Casimir bounds for spins 1 on a polyhedron of 10 triangles and 3 quadrilaterals

All 10 sites have spin s = 1. H = Σ J Sᵢ·Sⱼ over 21 bonds:
J = 2 on 1–2, 1–4, 1–9, 2–3, 3–4, 3–6, 4–5, 5–6, 5–9
J = 1 on 2–4, 2–7, 2–10, 4–6, 4–9, 6–7, 6–8, 7–8, 7–10, 8–9, 8–10, 9–10
Bound E₀, the lowest of its 59,049 energies, by splitting H into solvable pieces.

Bounds are rounded outwards (lower ones down, upper ones up). Gaps, the slack and its shares come from the printed numbers.

If H is a sum of pieces, E₀ is at least the sum of their lowest eigenvalues. S(A) sums the spins on the sites A, so S(A)² = Σ s(s+1) + 2Σ Sᵢ·Sⱼ. Two such spins of sizes a and b, coupled to c (written a ⊗ b → c), have S(A)·S(B) = [c(c+1) − a(a+1) − b(b+1)]/2. Images are under the 6 symmetries generated by (1 3)(6 9)(7 10) and (1 5)(2 6)(8 10).

Minimizing each bond, E₀ ≥ −9×2×1×(1 + 1) − 12×1×(1 + 1) = −60. That would need S₄·S(1,2,3,5,6,9) = −6×2 = −12, below its minimum −7.

A star is a site with some of its neighbours. A linear program shares the couplings among stars:
  0.5 S₄·S(1,2,3,5,6,9) ≥ −0.5×1×(6 + 1) = −3.5
  0.5 S₂·S(1,3,4,7,10) ≥ −0.5×1×(5 + 1) = −3; likewise S₆·S(3,4,5,7,8) and S₉·S(1,4,5,8,10)
  0.5 S₇·S(2,6,8,10) ≥ −0.5×1×(4 + 1) = −2.5; likewise S₈·S(6,7,9,10) and S₁₀·S(2,7,8,9)
  1.5 S₁·S(2,4,9) ≥ −1.5×1×(3 + 1) = −6; likewise S₃·S(2,4,6) and S₅·S(4,6,9)
Pairs in several pieces get their full J: 1.5 + 0.5 = 2 on 1–2, 1–4; 2×0.5 = 1 on 2–4, 2–7, 7–8 (and pairs equivalent by symmetry). So E₀ ≥ −3.5 − 3×3 − 3×2.5 − 3×6 = −38. No weights do better: ⟨Sᵢ·Sⱼ⟩ = −4/3 on 1–2, 1–4, 1–9, 2–3, 3–4, 3–6, 4–5, 5–6, 5–9, 7–8, 7–10, 8–10; −1 on 2–4, 4–6, 4–9; −7/6 on 2–7, 2–10, 6–7, 6–8, 8–9, 9–10 obeys all such inequalities at this energy. But it makes S(7,8,10)² = 6 + 2×(−3×4/3) = −2, below its minimum 0.

Adding triangles:
  S₁·S(2,4,9) ≥ −1×(3 + 1) = −4; likewise S₃·S(2,4,6) and S₅·S(4,6,9)
  0.5 S₁·S(2,9) ≥ −0.5×1×(2 + 1) = −1.5; likewise S₃·S(2,6) and S₅·S(6,9)
  0.25 S(1,2,4)² ≥ 0; likewise S(1,4,9)², S(2,3,4)², S(3,4,6)², S(4,5,6)² and S(4,5,9)²
  0.5 S(2,7,10)² ≥ 0; likewise S(6,7,8)² and S(8,9,10)²
Pairs in several pieces get their full J: 1 + 2×0.5 = 2 on 1–2, 1–4; 2×0.5 = 1 on 2–4 (and pairs equivalent by symmetry). Subtract the squares' s(s+1) terms, 9×2 = 18. So E₀ ≥ −3×4 − 3×1.5 − 18 = −34.5. Bicliques such as S(2,6)·S(3,4,7) gain nothing.

S(A)², S(B)² and S(A)·S(B) commute, so mixed pieces are solvable too, bonded or not:
  −0.76 S₁·S(3,5,6,7,8,10) + 0.14 S(3,5,6,7,8,10)² is least at 1 ⊗ 2 → 3: −0.76×2 + 0.14×6 = −0.68 [3 images]
  0.76 S(2,6,9)·S(1,3,4,5) + 0.15 S(2,6,9)² + 0.64 S(1,3,4,5)² is least at 3 ⊗ 2 → 1: 0.76×(−8) + 0.15×12 + 0.64×6 = −0.44
  0.58 S₂·S(1,3,7,10) + 0.08 S(1,3,7,10)² is least at 1 ⊗ 3 → 2: 0.58×(−4) + 0.08×12 = −1.36 [3 images]
  0.38 S₁·S(2,4,9) + 0.06 S(2,4,9)² is least at 1 ⊗ 3 → 2: 0.38×(−4) + 0.06×12 = −0.8 [3 images]
  −0.12 S₁·S(3,5,10) + 0.02 S(3,5,10)² is least at 1 ⊗ 3 → 4: −0.12×3 + 0.02×12 = −0.12 [3 images]
  −0.28 S₂·S(6,8,9) + 0.07 S(6,8,9)² is least at 1 ⊗ 2 → 3: −0.28×2 + 0.07×6 = −0.14 [3 images]
  0.34 S₄·S(1,3,5) ≥ −0.34×1×(3 + 1) = −1.36
Pairs in several pieces get their full J: 0.76 + 0.58 + 0.38 + 0.28 = 2 on 1–2; 1.28 + 0.28 + 0.16 + 0.04 − 2×0.12 − 2×0.76 = 0 on 1–3; 1.28 + 0.38 + 0.34 = 2 on 1–4; 0.76 − 0.76 = 0 on 1–6; 2×0.28 + 0.16 + 0.04 − 0.76 = 0 on 1–7; 2×0.28 + 2×0.16 − 0.12 − 0.76 = 0 on 1–10; 0.76 + 2×0.12 = 1 on 2–4; 0.3 + 0.14 + 0.12 − 2×0.28 = 0 on 2–6; 0.58 + 0.28 + 0.14 = 1 on 2–7; 0.28 − 0.28 = 0 on 2–8; 3×0.28 + 0.16 = 1 on 7–8 (and pairs equivalent by symmetry). Subtract the squares' s(s+1) terms, 7.84×2 = 15.68. So E₀ ≥ −3×0.68 − 0.44 − 3×1.36 − 3×0.8 − 3×0.12 − 3×0.14 − 1.36 − 15.68 = −26.78.

Any state's mean energy bounds E₀ from above. A collinear state with 2, 4, 6, 9 down frustrates 2–4, 4–6, 4–9, 7–8, 7–10, 8–10 and gives −9×2 − 6×1 + 6×1 = −18. In a coupled state Sᵢ acts as gᵢS(A) (projection theorem), with g = 1 at first. Joining A to B adds the energy K times the product S(A)·S(B), where K = Σ J gᵢgⱼ over the bonds between them:
  Align S(1,3) to 2: g = 1/2.
  Align S(4,6,9) to 3: g = 1/3, inner bonds 2×1×1 = 2.
  Align S(7,10) to 2: g = 1/2, inner bonds 1×1 = 1.
  S(7,10) with S₈, 2 ⊗ 1 → 1: product (2 − 6 − 2)/2 = −3, K = 2×1×(1/2) = 1, energy −3; g scales by (6 − 3)/2 = 3/2 and −1/2.
  S(1,3) with S(7,8,10), 2 ⊗ 1 → 3: product (12 − 6 − 2)/2 = 2, K = 0, energy 0; g scales by (6 + 2)/12 = 2/3 and 1/3.
  S(1,3,7,8,10) with S₂, 3 ⊗ 1 → 2: product (6 − 12 − 2)/2 = −4, K = 2×2×(1/3) + 2×1×(1/4) = 11/6, energy −22/3; g scales by (12 − 4)/6 = 4/3 and −1/3.
  S(4,6,9) with S₅, 3 ⊗ 1 → 2: product (6 − 12 − 2)/2 = −4, K = 3×2×(1/3) = 2, energy −8; g scales by (12 − 4)/6 = 4/3 and −1/3.
  S(1,2,3,7,8,10) with S(4,5,6,9), 2 ⊗ 2 → 0: product (0 − 6 − 6)/2 = −6, K = 4×2×(4/9)×(4/9) + 1×(−1/3)×(4/9) + 2×1×(1/3)×(4/9) + 2×1×(−2/9)×(4/9) = 124/81, energy −248/27.
So E₀ ≤ 2 + 1 − 3 − 22/3 − 8 − 248/27 = −662/27, with S = 0.

method | certified E₀ | relative gap to −25.652
21 bonds | ≥ −60.000 | 134%
+ 180 stars | ≥ −38.000 | 48%
+ 10 triangles | ≥ −34.500 | 34%
+ 18 bicliques | ≥ −34.500 | 34%
17 pieces as above | ≥ −26.780 | 4.4%
best mixed pieces found (0.3 s) | ≥ −26.691 | 4.1%
SDP, ⟨O†O⟩ ≥ 0 for O linear in the spins (12 moments, <0.1 s) | ≥ −37.498 | 46%
SDP, O quadratic (216 moments, 0.2 s) | ≥ −26.243 | 2.3%
collinear | ≤ −18.000 | 30%
coupled | ≤ −24.518 | 4.4%
matrix-product state (51 multiplets kept, S = 0, 0.7 s) | ≤ −25.652 | 0

Uncertified ⟨Sᵢ·Sⱼ⟩, averaged over images, in the matrix-product state (coupled state in brackets): −1.266 (−1.284) on 1–2, −1.291 (−1.235) on 1–4, 0.883 (0.963) on 2–4, −0.549 (−0.432) on 2–7, −0.687 (−0.667) on 7–8. The last split's slack, −25.652 + 26.78 = 1.128, divides among its pieces by how far their means in that state (from unrounded correlations) exceed their minima:
piece | mean | minimum | share with images
0.58 S₂·S(1,3,7,10) + 0.08 S(1,3,7,10)² | −1.242 | −1.36 | 31%
−0.28 S₂·S(6,8,9) + 0.07 S(6,8,9)² | −0.053 | −0.14 | 23%
−0.76 S₁·S(3,5,6,7,8,10) + 0.14 S(3,5,6,7,8,10)² | −0.614 | −0.68 | 18%
0.76 S(2,6,9)·S(1,3,4,5) + 0.15 S(2,6,9)² + 0.64 S(1,3,4,5)² | −0.32 | −0.44 | 11%
−0.12 S₁·S(3,5,10) + 0.02 S(3,5,10)² | −0.086 | −0.12 | 9%
0.38 S₁·S(2,4,9) + 0.06 S(2,4,9)² | −0.783 | −0.8 | 5%
0.34 S₄·S(1,3,5) | −1.317 | −1.36 | 4%
Rounding makes the shares total 101%.